Lowest level of an octomino with free and attractive walls

· A B C ·
D E F G H

In the union of these 8 unit squares, a particle has the energy ∫|∇ψ|² + ∮αψ², so that ∂ψ/∂n + αψ = 0 on the boundary. Here α = −2 along the bottom of DEFGH; and α = 0 (free, or Neumann) on every other wall. Bound the lowest eigenvalue λ, in the continuum. How does λ respond to a change of one wall?

Bounds are rounded outwards (lower ones down, upper ones up). Gaps come from the printed bounds.

A constant ψ gives λ ≤ (−2×5)/8 = −5/4. Along a straight run of squares, the energy per unit probability is at least the lowest level of an interval with the same length and end coefficients.

direction | runs | length | α at the ends | level ≥
along x | ABC | 3 | 0, 0 | 0
along x | DEFGH | 5 | 0, 0 | 0
along y | AE, BF, CG | 2 | −2, 0 | −4.0054
along y | D, H | 1 | −2, 0 | −4.2657

No square's two runs are cheaper than D's, so slicing gives λ ≥ −4.2657.

From above, try a piecewise bilinear ψ with these corner values:

 ·  0  1  1  0  ·
 4  3  2  2  3  4
19 19 19 19 19 19

Summed over A to H, ∫|∇ψ|² = (28 + 6 + 28 + 1444 + 1636 + 1734 + 1636 + 1444)/6 = 1326 and ∫ψ² = (94 + 84 + 94 + 5278 + 4978 + 4836 + 4978 + 5278)/36 = 2135/3. The integral of ψ² is 1805 where α = −2. So λ ≤ −6852/2135 ≤ −3.209.

Hersch's method gives each shared edge its own number p, and adds p∫ψ² over that edge to the energy on one side and −p∫ψ² on the other, which changes nothing in total. Each square then separates into intervals with these Robin coefficients at their ends (α at walls), and λ is at least the lowest square's level. The table gives each interval's two coefficients and its ground state, with rounded constants and coordinates measured within the square, and adds up the exact levels, each rounded down.

square | x ends: ground state | y ends: ground state | level ≥
A | (0, 0.061): cos(0.244x) | (−1.976, 0): cosh(2.04(1−y)) | 0.0597 − 4.1759 = −4.1162
B | (−0.061, −0.061): cosh(0.351x − 0.18) | (−1.926, 0): cosh(2.00(1−y)) | −0.1233 − 3.9926 = −4.1159
C | (0.061, 0): cos(0.244(1−x)) | (−1.976, 0): cosh(2.04(1−y)) | 0.0597 − 4.1759 = −4.1162
D | (0, 0.157): cos(0.386x) | (−2, 0): cosh(2.07(1−y)) | 0.1491 − 4.2657 = −4.1166
E | (−0.157, 0.055): cosh(0.338(1−x) + 0.16) | (−2, 1.976): cosh(2.00(1−y) + 2.5) | −0.1145 − 4.0019 = −4.1164
F | (−0.055, −0.055): cosh(0.333x − 0.17) | (−2, 1.926): cosh(2.00(1−y) + 2.0) | −0.1111 − 4.0057 = −4.1168
G | (0.055, −0.157): cosh(0.338x + 0.16) | (−2, 1.976): cosh(2.00(1−y) + 2.5) | −0.1145 − 4.0019 = −4.1164
H | (0.157, 0): cos(0.386(1−x)) | (−2, 0): cosh(2.07(1−y)) | 0.1491 − 4.2657 = −4.1166

Hence λ ≥ −4.1168, set by F. Subdividing tightens this. Each row below uses the optimal p on its grid for the lower bound, and Rayleigh–Ritz with piecewise biquadratic functions for the upper one. Graded parts grow as 1:3:5:… from both ends.

parts per side | numbers p | functions | lower | upper | gap/(−upper) | time
1 | 9 | 47 | −4.1165 | −4.0521 | 1.6% | 9 ms
2 equal | 50 | 157 | −4.1129 | −4.1039 | 0.22% | 10 ms
4 graded | 228 | 569 | −4.1105 | −4.1084 | 0.051% | 30 ms
8 graded | 968 | 2161 | −4.10972 | −4.10935 | 0.0090% | 90 ms
16 graded | 3984 | 8417 | −4.109513 | −4.109430 | 0.0020% | 0.5 s

With a single wall changed, the same two methods give these enclosures of λ, for six of the eight walls.

wall | α | lower | upper
left of D | 0 → ∞ | −4.014 | −4.013
left of A | 0 → ∞ | −4.087 | −4.083
right of H | 0 → ∞ | −4.014 | −4.013
top of H | 0 → ∞ | −4.037 | −4.035
top of D | 0 → ∞ | −4.037 | −4.035
right of C | 0 → ∞ | −4.087 | −4.083